Does a stack of five dielectric layers reflect at every angle up to 90°?

An infinite stack of period 1 has thicknesses d = 0.55, 0.05, 0.1, 0.25 and 0.05 and permittivities ε = 16, 8, 12.5, 2 and 5. Let ν be the period over the vacuum wavelength, and λ = (2πν)². Light that has angle θ in vacuum obeys −(p u′)′ = λ w u, with p = 1 and w = ε − sin²θ for TE waves, or p = 1/ε and w = 1 − sin²θ/ε for TM waves. The first gap runs from ν₁ to ν₂. Is any frequency in it for both polarizations and all θ ≤ 90°?

Bounds are rounded outwards (lower ones down, upper ones up). Percentages come from the printed numbers.

As θ grows w falls, so by min–max every edge rises, and only ν₂ at 0° and ν₁ at 90° matter. At 0° the two polarizations have the same bands, so start there with TE. The edges are the two lowest antiperiodic eigenvalues λⱼ = 1/xⱼ, and by Hadamard's theorem the period's transfer matrix has (2 + tr T)/4 = Π(1 − λxⱼ). A layer with r = d/p, m = wd and φ² = λrm multiplies (u, pu′) by [[cos φ, r sin φ/φ], [−λm sin φ/φ, cos φ]]. The running product T is a power series with exact rational coefficients, shown here cut short and rounded:

through layer | r | m | T₁₁ | T₁₂ | T₂₁ | T₂₂
1 | 0.55 | 8.8 | 1 − 2.42λ + 0.97607λ² | 0.55 − 0.44367λ | −8.8λ + 7.0987λ² | 1 − 2.42λ + 0.97607λ²
2 | 0.05 | 0.4 | 1 − 2.87λ + 1.3567λ² | 0.6 − 0.57033λ | −9.2λ + 8.156λ² | 1 − 2.65λ + 1.1785λ²
3 | 0.1 | 1.25 | 1 − 3.8525λ + 2.3715λ² | 0.7 − 0.87492λ | −10.45λ + 12.345λ² | 1 − 3.4625λ + 2.0733λ²
4 | 0.25 | 0.5 | 1 − 6.5275λ + 5.7535λ² | 0.95 − 1.7895λ | −10.95λ + 14.934λ² | 1 − 3.875λ + 2.7351λ²
5 | 0.05 | 0.25 | 1 − 7.0813λ + 6.5421λ² | 1 − 1.9893λ | −11.2λ + 16.635λ² | 1 − 4.1188λ + 3.2072λ²

The full, unrounded product has
(2 + tr T)/4 ≈ 1 − 2.8 λ + 2.437334 λ² − 0.8299894 λ³ + 0.1497988 λ⁴ − 0.01672292 λ⁵ + …

The xⱼ are the Green's operator's eigenvalues, all positive, and Newton's identities give its traces sₙ = Σ xⱼⁿ:
s₁ = Σr Σm/4 = 1×11.2/4 = 2.8
s₂ ≈ 2.8 s₁ − 2.437334 × 2 ≈ 2.965332
s₃ ≈ 2.8 s₂ − 2.437334 s₁ + 0.8299894 × 3 ≈ 3.968363
s₄ ≈ 2.8 s₃ − 2.437334 s₂ + 0.8299894 s₁ − 0.1497988 × 4 ≈ 5.608687
s₅ ≈ 2.8 s₄ − 2.437334 s₃ + 0.8299894 s₂ − 0.1497988 s₁ + 0.01672292 × 5 ≈ 8.157470

Since x₁ ≤ s₁, ν₁ ≥ 0.0951 (Lyapunov, Krein). The ratio sₙ/sₙ₋₁ bounds x₁ from below, being a weighted mean of the xⱼ. Likewise the roots of (s₃ − xs₂)(s₅ − xs₄) = (s₄ − xs₃)² are Ritz values, and bound x₁ and x₂ from below. From these s₂ to s₅, x² − 2.18657x + 1.03476 ≈ 0, so x₁ ≥ 1.4939 and x₂ ≥ 0.692. Each leaves less of s₅ for the other: x₁⁵ + x₂⁵ ≤ s₅, with x₂ ≤ x₁, gives x₁ ≤ 1.5157 and x₂ ≤ 0.936. The exact traces confirm all four. Without rounding, in terms of ν = 1/(2π√x), and ending at other traces, against a true gap of about 0.047143 (uncertified, from the roots of 2 + tr T):

last trace | ν₁ | ν₂ | share of the gap proved
1 | ≥ 0.0951 | ≥ 0.134 | none
2 | [0.121, 0.155] | ≥ 0.144 | none
3 | [0.126, 0.138] | ≥ 0.147 | 19.1%
4 | [0.1283, 0.1330] | [0.152, 0.309] | 40.3%
5 | [0.12927, 0.13022] | [0.164, 0.192] | 71.7%
6 | [0.129558, 0.129649] | [0.1738, 0.1788] | 93.7%
7 | [0.1295878, 0.1295954] | [0.17624, 0.17703] | 98.9%
8 | [0.1295903, 0.1295911] | [0.17665, 0.17678] | 99.8%
9 | [0.1295906, 0.1295907] | [0.176721, 0.176741] | 99.97%

For TM at 90°:

through layer | r | m | T₁₁ | T₁₂ | T₂₁ | T₂₂
1 | 8.8 | 0.515625 | 1 − 2.2688λ + 0.85787λ² | 8.8 − 6.655λ | −0.515625λ + 0.38994λ² | 1 − 2.2688λ + 0.85787λ²
2 | 0.4 | 0.04375 | 1 − 2.4838λ + 1.0343λ² | 9.2 − 7.6407λ | −0.559375λ + 0.49384λ² | 1 − 2.6625λ + 1.1700λ²
3 | 1.25 | 0.092 | 1 − 3.2405λ + 1.8084λ² | 10.45 − 11.522λ | −0.651375λ + 0.75627λ² | 1 − 3.5664λ + 2.0428λ²
4 | 0.5 | 0.125 | 1 − 3.5974λ + 2.2913λ² | 10.95 − 13.637λ | −0.776375λ + 1.1830λ² | 1 − 4.9039λ + 3.6083λ²
5 | 0.25 | 0.04 | 1 − 3.7965λ + 2.6054λ² | 11.2 − 14.918λ | −0.816375λ + 1.3308λ² | 1 − 5.3469λ + 4.1790λ²

The full, unrounded product has
(2 + tr T)/4 ≈ 1 − 2.28585 λ + 1.69610 λ² − 0.499011 λ³ + 0.0782782 λ⁴ − 0.00761683 λ⁵ + …

s₁ = Σr Σm/4 = 11.2×0.816375/4 = 2.28585
s₂ ≈ 2.28585 s₁ − 1.69610 × 2 ≈ 1.83291
s₃ ≈ 2.28585 s₂ − 1.69610 s₁ + 0.499011 × 3 ≈ 1.80976
s₄ ≈ 2.28585 s₃ − 1.69610 s₂ + 0.499011 s₁ − 0.0782782 × 4 ≈ 1.85559
s₅ ≈ 2.28585 s₄ − 1.69610 s₃ + 0.499011 s₂ − 0.0782782 s₁ + 0.00761683 × 5 ≈ 1.94586

From these s₂ to s₅, x² − 1.6554x + 0.62213 ≈ 0, so x₁ ≥ 1.0786 and x₂ ≥ 0.576. Then x₁ ≤ 1.1349 and x₂ ≤ 0.866. The exact traces confirm all four. Without rounding, in terms of ν = 1/(2π√x), and ending at other traces, against a true gap of about 0.031941:

last trace | ν₁ | ν₂ | share of the gap proved
1 | ≥ 0.105 | ≥ 0.148 | none
2 | [0.136, 0.178] | ≥ 0.162 | none
3 | [0.144, 0.161] | ≥ 0.163 | 6.26%
4 | [0.1473, 0.1567] | [0.165, 0.402] | 26.0%
5 | [0.1494, 0.1533] | [0.171, 0.210] | 55.4%
6 | [0.15072, 0.15130] | [0.1793, 0.1862] | 87.7%
7 | [0.150933, 0.150990] | [0.18233, 0.18332] | 98.1%
8 | [0.1509544, 0.1509597] | [0.18281, 0.18296] | 99.7%
9 | [0.1509564, 0.1509569] | [0.182886, 0.182906] | 99.96%

So ν₁ at 90° lies in [0.1509564, 0.1509569] for TM, and nine traces likewise put it in [0.13415, 0.13416] for TE, against [0.176721, 0.176741] for ν₂ at 0°. Hence 0.1509569 < ν < 0.176721 is in the gap throughout, which is 55% of the gap proved at 0°.